Electrons at fillings 1/5, 2/5 and 2/3 of graphene's N = 2 Landau level, between two metal gates

Spin-polarized electrons on the infinite plane are confined to graphene's N = 2 Landau level, with ν particles per flux quantum. Lengths are in magnetic lengths ℓ, and energies in e²/ℓ. Metal planes lie at distance 0.6 on both sides. The pair potential is v(r) = Σⱼ (−1)ʲ/√(r² + 1.44j²), summed over all integers j, with transform v̂(k) = 2π tanh(0.6k)/k. The level's form factor is F = 1 − (3/4)x + (1/16)x², with x = k². We bound ε, the least interaction energy per particle less the uniform mean field, in this projected model.

Bounds are rounded outwards: lower ones and their terms down, and upper ones (the trial states' energies) up. Gaps and percentages come from the printed numbers.

The guiding centres Rⱼ have a structure factor s = ⟨|Σⱼ exp(ik·Rⱼ)|²⟩/N ≥ 0, averaged over angles and without the mean density's peak. Write x = k² and [f] = ∫s f exp(−x/2) dx. A particle has on average aₘ = 2ν − 2(−1)ᵐ + [Lₘ] ≥ 0 partners of relative angular momentum m, with Laguerre's Lₘ(x). The statistics make aₘ = 0 for even m. Pairs of holes can't be negative in number either, so aₘ ≥ 8 − 4/ν for odd m. With U = (1 − (3/4)x + (1/16)x²)² v̂/(4π), ε = ε₀ + [U]/2, where ε₀ = −½∫U exp(−x/2) dx = −0.11494, rounded down. Since s ≥ 0, any W ≤ U has [W] ≤ [U]. A certificate is a W whose moment the constraints bound from below. Interval arithmetic proves each inequality for all x > 0.

Those are the pair constraints. For three-fermion operators O, ⟨O†O + OO†⟩ ≥ 0 gives matrix conditions on the same unknowns. T2 is for a pair with odd m and a hole with angular momentum j about it, up to some m + j. Its diagonal is aₘ/4 + [ψ] ≥ 1, where ψ = 2(i!/(i + l)!) xˡ Lᵢ⁽ˡ⁾(x)² exp(−x/2), i = min(m, j) and l = |m − j|. T1 is for three particles, up to some total angular momentum, and starts with 3a₁ + a₃ ≥ 16 − 16/(3ν).

ν = 1/5.
W = 0.0938L₀ + 0.0214L₁ + 0.0542L₂ + 0.0434L₃ + 0.022L₄ + 0.0037L₅ = 0.2385 − 0.3665x + 0.3534x²/2 − 0.1684x³/6 + 0.0405x⁴/24 − 0.0037x⁵/120 ≤ U

x | 0.5 | 1 | 1.5 | 2 | 4 | 5.7 | 10 | 13.8
U | 0.1162 | 0.0262 | 0.0001 | 0.0153 | 0.2084 | 0.2893 | 0.0094 | 0.8568
W | 0.0960 | 0.0223 | −0.0001 | 0.0138 | 0.2039 | 0.2885 | −0.0315 | 0.8398

So [W] = 0.203 − 0.477ν + 0.0214a₁ + 0.0434a₃ + 0.0037a₅, and ε ≥ −0.11494 + 0.05380 = −0.06114.

ν = 2/5.
W = 0.0578L₀ + 0.0385L₂ + 0.0327L₃ + 0.0162L₄ + 0.0015L₅ = 0.1467 − 0.2474x + 0.2488x²/2 − 0.1125x³/6 + 0.0237x⁴/24 − 0.0015x⁵/120 ≤ U

x | 0.5 | 1 | 1.9 | 4 | 8.1 | 15 | 20.8
U | 0.1162 | 0.0262 | 0.0098 | 0.2084 | 0.1562 | 1.841 | 16.82
W | 0.0518 | 0.0059 | 0.0097 | 0.1875 | 0.1551 | 1.644 | 16.26

So [W] = 0.1566 − 0.2934ν + 0.0327a₃ + 0.0015a₅, and ε ≥ −0.11494 + 0.01962 = −0.09532.

ν = 2/3.
W = 0.0593L₀ + 0.0398L₂ + 0.0341L₃ + 0.0172L₄ + 0.0018L₅ = 0.1522 − 0.2597x + 0.2633x²/2 − 0.1209x³/6 + 0.0262x⁴/24 − 0.0018x⁵/120 ≤ U

x | 0.5 | 1 | 2 | 4 | 7.6 | 10 | 18.6
U | 0.1162 | 0.0262 | 0.0153 | 0.2084 | 0.2003 | 0.0094 | 8.622
W | 0.0528 | 0.0051 | 0.0152 | 0.1943 | 0.1989 | −0.0131 | 8.472

So [W] ≥ 0.02966 + 0.0341(a₃ − 2) + 0.0018(a₅ − 2), and ε ≥ −0.11494 + 0.01483 = −0.10011.

Upper bounds come from Hartree–Fock states. Uniform occupation gives νε₀, and each density wave adds its direct energy less its exchange. Laughlin's 1/p state has aₘ = 0 for m < p, so its energy is at most the largest that the constraints then allow. One crystal that converged poorly, and one with nearly the same aₘ as another, are left out.

State | ν = 1/5 | ν = 2/5 | ν = 2/3
uniform occupation | −0.0229 | −0.0459 | −0.0766
stripes | −0.0451 (period 5.2) | −0.0697 (period 5.5) | −0.0884 (period 5.4)
triangular Wigner crystal | −0.0521 | – | −0.0833 (of holes)
triangular crystal of 2-particle bubbles | −0.0427 | −0.0719 | −0.0915 (of holes)
Laughlin fluid | −0.0453 (1/5) | – | –
triangular crystal of 3-particle bubbles | – | −0.0675 | −0.0860 (of holes)
triangular crystal of 4-particle bubbles | – | −0.0591 | −0.0797 (of holes)
domains of Laughlin's 1/3 and 2/3 | – | −0.0164 | −0.0638

Optimized lower bounds follow, first from the pair constraints up to a given m, and last with one group of them left out.

Constraints | ν = 1/5 | ν = 2/5 | ν = 2/3 | Time
s ≥ 0 alone | −0.1150 | −0.1150 | −0.1150 | –
m ≤ 1 | −0.1150 | −0.1150 | −0.1150 | 0.03 s
m ≤ 3 | −0.0935 | −0.1091 | −0.1098 | 0.04 s
m ≤ 5 | −0.0609 | −0.0950 | −0.1000 | 0.05 s
m ≤ 7 | −0.0595 | −0.0933 | −0.0995 | 0.06 s
m ≤ 11 | −0.0594 | −0.0931 | −0.0992 | 0.07 s
m ≤ 15 | −0.0593 | −0.0928 | −0.0991 | 0.1 s
m ≤ 19 | −0.0593 | −0.0927 | −0.0990 | 0.1 s
pairs and T1 to 15 | −0.0593 | −0.0921 | −0.0990 | 0.2 s
pairs and T2 to 4 | −0.0593 | −0.0927 | −0.0990 | 0.2 s
pairs and T2 to 10 | −0.0591 | −0.0890 | −0.0979 | 0.5 s
pairs and T1 to 15 and T2 to 16 | −0.0588 | −0.0868 | −0.0971 | 1.2 s
m ≤ 19 without the statistics' zeros | −0.0594 | −0.0950 | −0.0999 | –
m ≤ 19 without aₘ ≥ 0 | −0.1127 | −0.1133 | −0.0990 | –
m ≤ 19 without hole pairs | – | – | −0.1140 | –

With gaps relative to the best trial state's gain over uniform occupation:
At ν = 1/5, −0.0588 ≤ ε ≤ −0.0521 (23%); T1 and T2 close 6.9% of the gap that pairs leave.
At ν = 2/5, −0.0868 ≤ ε ≤ −0.0719 (57%); T1 and T2 close 28% of the gap that pairs leave.
At ν = 2/3, −0.0971 ≤ ε ≤ −0.0915 (38%); T1 and T2 close 25% of the gap that pairs leave.

The first amplitudes at the relaxations' optima are uncertified, and 0 means under 0.0005.

m | 1 | 3 | 5 | 7
pseudopotential Vₘ | 0.0338 | 0.0504 | 0.00723 | 0.000917
ν = 1/5: aₘ with pair constraints | 0 | 0 | 0 | 0.83
with T1 and T2 | 0 | 0 | 0 | 2.32
in the best trial state | 0.01 | 0.17 | 0.70 | 1.39
ν = 2/5: aₘ with pair constraints | 1.11 | 0 | 1.74 | 4.86
with T1 and T2 | 1.23 | 0.07 | 2.74 | 1.23
in the best trial state | 1.14 | 0.85 | 1.69 | 2.06
ν = 2/3: aₘ with pair constraints | 2.36 | 2.00 | 2.31 | 4.68
with T1 and T2 | 2.37 | 2.00 | 2.95 | 3.26
in the best trial state | 2.52 | 2.19 | 2.54 | 2.82